A trapped particle with a non-parabolic dispersion

(a) A particle on the line has the energy K + 4x², with ħ = 1 and K = 8p⁶ − 8p⁴ + p³ − 36p, where p is its momentum. Enclose its lowest level, written 4E₀.
(b) As in (a), with K = 16p⁶ − 8p⁴ + p³ − 36p.
(c) As in (a), with K = 36p⁶ − 8p⁴ + p³ − 36p.

Bounds are rounded outwards (lower ones down, upper ones up). Gaps and percentages come from the rounded numbers as printed.

(a) In momentum space the trap acts as the kinetic energy and K as the potential. Renaming p as x and dividing by 4 gives H = −d²/dx² + V. Here V = 2x⁶ − 2x⁴ + x³/4 − 9x.

For real W(x), integrating ‖ψ′ + Wψ‖² by parts gives H = A†A + U, with A = d/dx + W and U = V + W′ − W². As A†A ≥ 0, E₀ ≥ inf U, and a number lies under U if the difference can be written with no negative term.

With W = bx² + a, U = 2x⁶ − (b² + 2)x⁴ + x³/4 − 2abx² + (2b − 9)x − a², and inf U is largest near a = −1.99 and b = 2.18. For W = 9x²/4 − 2,
  W′ = 9x/2 and W² = 81x⁴/16 − 9x² + 4
  U = 2x⁶ − 113x⁴/16 + x³/4 + 9x² − 9x/2 − 4
  U + 19/4 = 2x⁶ − 113x⁴/16 + x³/4 + 9x² − 9x/2 + 3/4 = (x − 1/4)²[2(x² + x/4 − 11/6)² + (25/48)(x − 127/100)² + 397/14400] + (1/4)(x − 65/64)² + 291/16384 ≥ 0
so E₀ ≥ −19/4 = −4.75.

With W = kx³ + bx² + a, U = (2 − k²)x⁶ − 2bkx⁵ − (b² + 2)x⁴ + (1/4 − 2ak)x³ + (3k − 2ab)x² + (2b − 9)x − a², and inf U is largest near a = −1.62, b = 1.18 and k = 0.735. For W = x³/2 + 3x²/2 − 7/4,
  W′ = 3x²/2 + 3x and W² = x⁶/4 + 3x⁵/2 + 9x⁴/4 − 7x³/4 − 21x²/4 + 49/16
  U = 7x⁶/4 − 3x⁵/2 − 17x⁴/4 + 2x³ + 27x²/4 − 6x − 49/16
  U + 53/12 = (x − 1/2)²[(7/4)(x² + x/14 − 3/2)² + (45/56)(x − 119/90)² + 1/720] + (1/64)(x − 1)² + 1/384 ≥ 0
so E₀ ≥ −53/12 > −4.42.

Upper bound. The mean energy of any trial state is at least E₀. Take ψ = φ = e^(−9(x − 5/6)²/4), so that ψ′/φ = 15/4 − 9x/2. Averaging over the normalized φ², x is Gaussian with mean 5/6 and variance 1/9, so ⟨x⟩ = 5/6, ⟨x²⟩ = 29/36, ⟨x³⟩ = 185/216, ⟨x⁴⟩ = 1273/1296 and ⟨x⁶⟩ = 72085/46656. Then
  kinetic = ⟨81x²/4 − 135x/4 + 225/16⟩ = 261/16 − 225/8 + 225/16 = 9/4
  potential = ⟨2x⁶ − 2x⁴ + x³/4 − 9x⟩ = 72085/23328 − 1273/648 + 185/864 − 15/2 = −35927/5832
and E₀ ≤ 9/4 − 35927/5832 = −22805/5832 < −3.91.

So −4.42 ≤ E₀ ≤ −3.91, a gap of 11% of the zero-point energy (4.81). Numerically (uncertified) E₀ ≈ −4.142. On the same scale the lower bounds −4.75 and −4.42 miss it by 13% and 5.8%, and the upper by 4.8%.

(b) Here V = 4x⁶ − 2x⁴ + x³/4 − 9x.

With W = ax³, U = (4 − a²)x⁶ − 2x⁴ + x³/4 + 3ax² − 9x, and inf U is largest near a = 1.70. For W = 3x³/2,
  W′ = 9x²/2 and W² = 9x⁶/4
  U = 7x⁶/4 − 2x⁴ + x³/4 + 9x²/2 − 9x
  U + 5 = 7x⁶/4 − 2x⁴ + x³/4 + 9x²/2 − 9x + 5 = (x − 1)²[(7/4)x²(x + 1)² + (3/2)(x + 13/12)² + 17/24] + (169/32)(x − 9/13)² ≥ 0
so E₀ ≥ −5.

With W = bx² + a, U = 4x⁶ − (b² + 2)x⁴ + x³/4 − 2abx² + (2b − 9)x − a², and inf U is largest near a = −1.53 and b = 2.76. For W = 27x²/10 − 3/2,
  W′ = 27x/5 and W² = 729x⁴/100 − 81x²/10 + 9/4
  U = 4x⁶ − 929x⁴/100 + x³/4 + 81x²/10 − 18x/5 − 9/4
  U + 227/80 = (x − 1)²[(x − 1/4)²[4(x + 5/4)² + 21/100] + (x + 11/80)² + 751/6400] + (19/100)(x − 1/2)² ≥ 0
so E₀ ≥ −227/80 > −2.84.

Upper bound. Take ψ = φ = e^(−9(x − 2/3)²/4), so that ψ′/φ = 3 − 9x/2. Averaging over the normalized φ², x is Gaussian with mean 2/3 and variance 1/9, so ⟨x⟩ = 2/3, ⟨x²⟩ = 5/9, ⟨x³⟩ = 14/27, ⟨x⁴⟩ = 43/81 and ⟨x⁶⟩ = 499/729. Then
  kinetic = ⟨81x²/4 − 27x + 9⟩ = 45/4 − 18 + 9 = 9/4
  potential = ⟨4x⁶ − 2x⁴ + x³/4 − 9x⟩ = 1996/729 − 86/81 + 7/54 − 6 = −6115/1458
and E₀ ≤ 9/4 − 6115/1458 = −5669/2916 < −1.94.

So −2.84 ≤ E₀ ≤ −1.94, a gap of 18% of the zero-point energy (4.88). Numerically (uncertified) E₀ ≈ −2.222. On the same scale the lower bounds −5.00 and −2.84 miss it by 57% and 13%, and the upper by 5.8%.

(c) Here V = 9x⁶ − 2x⁴ + x³/4 − 9x.

With W = ax³, U = (9 − a²)x⁶ − 2x⁴ + x³/4 + 3ax² − 9x, and inf U is largest near a = 2.97. For W = 8x³/3,
  W′ = 8x² and W² = 64x⁶/9
  U = 17x⁶/9 − 2x⁴ + x³/4 + 8x² − 9x
  U + 14/5 = 17x⁶/9 − 2x⁴ + x³/4 + 8x² − 9x + 14/5 = (405/56)(x − 28/45)² + (17/9)x²(x − 3/4)²(x + 3/4)² + (1/8)x²(x + 1)² + 81x²/1792 ≥ 0
so E₀ ≥ −14/5 = −2.8.

Upper bound. Take ψ = φ = e^(−5(x − 1/2)²/2), so that ψ′/φ = 5/2 − 5x. Averaging over the normalized φ², x is Gaussian with mean 1/2 and variance 1/10, so ⟨x⟩ = 1/2, ⟨x²⟩ = 7/20, ⟨x³⟩ = 11/40, ⟨x⁴⟩ = 97/400 and ⟨x⁶⟩ = 379/1600. Then
  kinetic = ⟨25x² − 25x + 25/4⟩ = 35/4 − 25/2 + 25/4 = 5/2
  potential = ⟨9x⁶ − 2x⁴ + x³/4 − 9x⟩ = 3411/1600 − 97/200 + 11/160 − 9/2 = −891/320
and E₀ ≤ 5/2 − 891/320 = −91/320 < −0.28.

So −2.80 ≤ E₀ ≤ −0.28, a gap of 50% of the zero-point energy (5.08). Numerically (uncertified) E₀ ≈ −0.604. On the same scale the lower bound misses it by 43%, and the upper by 6.4%.